Testing whether energies add for a particle on the 4-sphere

(a) A particle on the unit 4-sphere has H = −∇² + V with V = 2 cos θ − 2 cos³θ (ħ²/2m = 1), where θ is the angle from a pole. E₀ is its lowest energy. The ground state has no node, so work among functions of θ alone. Here ∇²ψ = ψ″ + 3ψ′ cot θ, with weight sin³θ. With c = cos θ ∈ [−1, 1], V = 2c − 2c³. Let e₁ and e₂ be the corresponding energies with V replaced by V₁ = 2c and by V₂ = −2c³. Prove or refute the claim E₀ ≥ e₁ + e₂.
(b) As in (a), with V = 6 cos θ − 2 cos³θ (which becomes 6c − 2c³) and V₁ = 6c.

Bounds are rounded outwards (lower ones down, upper ones up). Percentages and bounds on e₁ + e₂ come from the rounded numbers as printed.

(a) Adding the two Hamiltonians counts the kinetic energy twice, so the claim is not automatic. For real W(θ), integrating ‖ψ′ + Wψ‖² by parts gives H = A†A + U, with A = d/dθ + W and U = V + div W − W², where div W = W′ + 3W cot θ. As A†A ≥ 0, H ≥ inf U, and a number lies under U if the difference can be written with no negative term.

For V₁. Take ψ = 1 − c/2, so that ψ′ = (1/2) sin θ. Averaging over the normalized measure, ⟨cⁿ⁺²⟩/⟨cⁿ⟩ = (n + 1)/(n + 5) and odd moments vanish, so ⟨c²⟩ = 1/5. Then
  norm = ⟨c²/4 − c + 1⟩ = 1/20 + 1 = 21/20
  kinetic = ⟨−c²/4 + 1/4⟩ = −1/20 + 1/4 = 1/5
  potential = ⟨c³/2 − 2c² + 2c⟩ = −2/5
and e₁ ≤ (1/5 − 2/5)/(21/20) = −4/21 < −0.19.

For V₂. Take ψ = 1 + c/4, so that ψ′ = −(1/4) sin θ. Averaging over the normalized measure, ⟨cⁿ⁺²⟩/⟨cⁿ⟩ = (n + 1)/(n + 5) and odd moments vanish, so ⟨c²⟩ = 1/5 and ⟨c⁴⟩ = 3/35. Then
  norm = ⟨c²/16 + c/2 + 1⟩ = 1/80 + 1 = 81/80
  kinetic = ⟨−c²/16 + 1/16⟩ = −1/80 + 1/16 = 1/20
  potential = ⟨−c⁵/8 − c⁴ − 2c³⟩ = −3/35
and e₂ ≤ (1/20 − 3/35)/(81/80) = −20/567 < −0.03.

For V. With W = (bc² + a) sin θ, U = b²c⁶ + (2ab − b²)c⁴ + (6b − 2)c³ + (a² − 2ab)c² + (4a − 2b + 2)c − a², and inf U is largest near a = −0.315 and b = 0.340. For W = (c²/3 − 1/3) sin θ,
  div W = 2c³ − 2c and W² = −c⁶/9 + c⁴/3 − c²/3 + 1/9
  U = c⁶/9 − c⁴/3 + c²/3 − 1/9
  U + 1/9 = c⁶/9 − c⁴/3 + c²/3 = (1/9)c²(c² − 3/2)² + c²/12 ≥ 0
so E₀ ≥ −1/9 > −0.12.

So e₁ + e₂ ≤ −0.22 < −0.12 ≤ E₀, and the claim is true here. Numerically (uncertified) e₁ ≈ −0.195, e₂ ≈ −0.039 and E₀ ≈ −0.067, so the sum is off by 24% of the zero-point energy (0.703).

(b) For V₁. Take ψ = 1 − 3c/2 + c², so that ψ′ = (3/2 − 2c) sin θ. Averaging over the normalized measure, ⟨cⁿ⁺²⟩/⟨cⁿ⟩ = (n + 1)/(n + 5) and odd moments vanish, so ⟨c²⟩ = 1/5 and ⟨c⁴⟩ = 3/35. Then
  norm = ⟨c⁴ − 3c³ + 17c²/4 − 3c + 1⟩ = 3/35 + 17/20 + 1 = 271/140
  kinetic = ⟨−4c⁴ + 6c³ + 7c²/4 − 6c + 9/4⟩ = −12/35 + 7/20 + 9/4 = 79/35
  potential = ⟨6c⁵ − 18c⁴ + 51c³/2 − 18c² + 6c⟩ = −54/35 − 18/5 = −36/7
and e₁ ≤ (79/35 − 36/7)/(271/140) = −404/271 < −1.4907.

For V₂. Take ψ = 1 + c/4, so that ψ′ = −(1/4) sin θ. Averaging over the normalized measure, ⟨cⁿ⁺²⟩/⟨cⁿ⟩ = (n + 1)/(n + 5) and odd moments vanish, so ⟨c²⟩ = 1/5 and ⟨c⁴⟩ = 3/35. Then
  norm = ⟨c²/16 + c/2 + 1⟩ = 1/80 + 1 = 81/80
  kinetic = ⟨−c²/16 + 1/16⟩ = −1/80 + 1/16 = 1/20
  potential = ⟨−c⁵/8 − c⁴ − 2c³⟩ = −3/35
and e₂ ≤ (1/20 − 3/35)/(81/80) = −20/567 < −0.0352.

For V. With W = a sin θ, U = −2c³ + a²c² + (4a + 6)c − a², and inf U is largest near a = −1.02. For W = −sin θ,
  div W = −4c and W² = 1 − c²
  U = −2c³ + c² + 2c − 1
  U + 38/25 = −2c³ + c² + 2c + 13/25 = (c + 9/20)²(1599/760 − 2c) + (529/760)(c + 169/460)² ≥ 0
so E₀ ≥ −38/25 = −1.52.

So e₁ + e₂ ≤ −1.5259 < −1.5200 ≤ E₀, and the claim is true here. Numerically (uncertified) e₁ ≈ −1.51046, e₂ ≈ −0.03930 and E₀ ≈ −1.13008, so the sum is off by 15% of the zero-point energy (2.87).